A lower bound worked in full for SiS₂ with S1–Si–S2 at 90°, (4e, 3o)

The model geometry is linear, with these bond lengths in Å: each Si–S 1.93. From there the angle S1–Si–S2 is set to 90°. H is the Coulomb Hamiltonian of 4 electrons in the 3 natural orbitals of a ¹A₁ CASSCF/cc-pVDZ solution, with 21 inner orbitals (10 a₁, 1 a₂, 2 b₁, 8 b₂) kept full.

Orbitals (C2v labels; main atomic weights):
1 (b₁): π(Si–S); S 3p 69%, Si 3p 30%
2 (a₂): nonbonding π; S 3p 98%
3 (b₁): π*(Si–S); Si 3p 61%, S 3p 30%

With E_pq = Σ_σ a†_pσ a_qσ, and leaving out the constant energy of the nuclei and inner orbitals, H = Σ h_pq E_pq + ½ Σ (pq|rs)(E_pq E_rs − δ_qr E_ps). The integrals below, rounded to whole millihartrees (mEh), define this finite model, whose lower bounds say nothing about the continuum. Those not related to them by permutation symmetry are zero.
h₁₁ = −1264, h₂₂ = −1176, h₃₃ = −932, h₁₃ = 21
(11|11) = 312, (22|22) = 324, (33|33) = 316, (11|22) = 307, (11|33) = 302, (22|33) = 290
(12|12) = 106, (13|13) = 57, (23|23) = 58
(11|13) = −4, (12|23) = −68, (13|22) = −39, (13|33) = 11

Enclose its lowest singlet energy E by a trial state and a certificate short enough to check.

Energy bounds are rounded outwards (lower ones down, upper ones up), and floors on eigenvalues are rounded down. Gaps come from the printed energies.

The determinant Φ with occupations |220⟩ has E₀ = 2h₁₁ + 2h₂₂ + (11|11) + (22|22) + 4(11|22) − 2(12|12) = −3228. These orthogonal functions have its spin:
E₃₂²Φ/2, with coupling to Φ (23|23) = 58, lies −2h₂₂ + 2h₃₃ − (22|22) + (33|33) − 4(11|22) + 4(11|33) + 2(12|12) − 2(13|13) = 558 above it
E₃₁²Φ/2, with coupling to Φ (13|13) = 57, lies −2h₁₁ + 2h₃₃ − (11|11) + (33|33) − 4(11|22) + 4(22|33) + 2(12|12) − 2(23|23) = 696 above it
On Φ and these, H − E₀ has the lower triangle [0; 58, 558; 57, 106, 696]. The coefficients 1, −0.09, −0.07 give E ≤ −3228 − 9.1542/1.013 ≤ −3237.03. Full CI, which is numerically exact, gives E ≤ −3237.043, so the correlation energy E₀ − E is 9.043 mEh.

On 4 electrons, H is a sum over pairs of K = (h + h′)/3 + v, where h and h′ act on the pair's two electrons and v is their repulsion. A singlet has on average 3 singlet and 3 triplet pairs. Each costs at least K's lowest eigenvalue for its spin (the D condition). The normalized pair 11 has 2×(−1264)/3 + 312 = −530.7, and 12 has (−1264 − 1176)/3 + 307 ± 106. Here are K's blocks, as rounded lower triangles, each with a floor on its eigenvalues that was proved by exact elimination.
Singlet 11, 13, 22, 33: [−530.7; 4.2, −373.0; 106.0, −96.2, −460.0; 57.0, 25.5, 58.0, −305.3] ≥ −622.9
Singlet 12, 23: [−400.3; −100.0, −354.7] ≥ −480.1
Triplet 12, 23: [−612.3; −36.0, −470.7] ≥ −621.0
Triplet 13: −487.0
So E ≥ −3×622.9 − 3×621.0 = −3731.7, a gap of 5470% of the correlation energy.

Holes give the Q condition. The full shell has the Fock elements F₁₁ = −1264 + 312 + 2×307 − 106 + 2×302 − 57 = 103, F₂₂ = −1176 + 324 + 2×307 − 106 + 2×290 − 58 = 178, F₃₃ = −932 + 316 + 2×302 − 57 + 2×290 − 58 = 453 and F₁₃ = 18, and the energy tr(h + F) = −2638. Its 2 holes have −F for h and the same repulsion, and form one singlet pair.
Singlet 11, 13, 22, 33: [106.00; −31.11, −197.00; 106.00, −96.17, −32.00; 57.00, −9.90, 58.00, −590.00] ≥ −599.05
Singlet 12, 23: [132.00; −125.00, −283.00] ≥ −317.75
So E ≥ −2638 − 599.05 = −3237.05, which is exact but for rounding, since any state of one pair is allowed.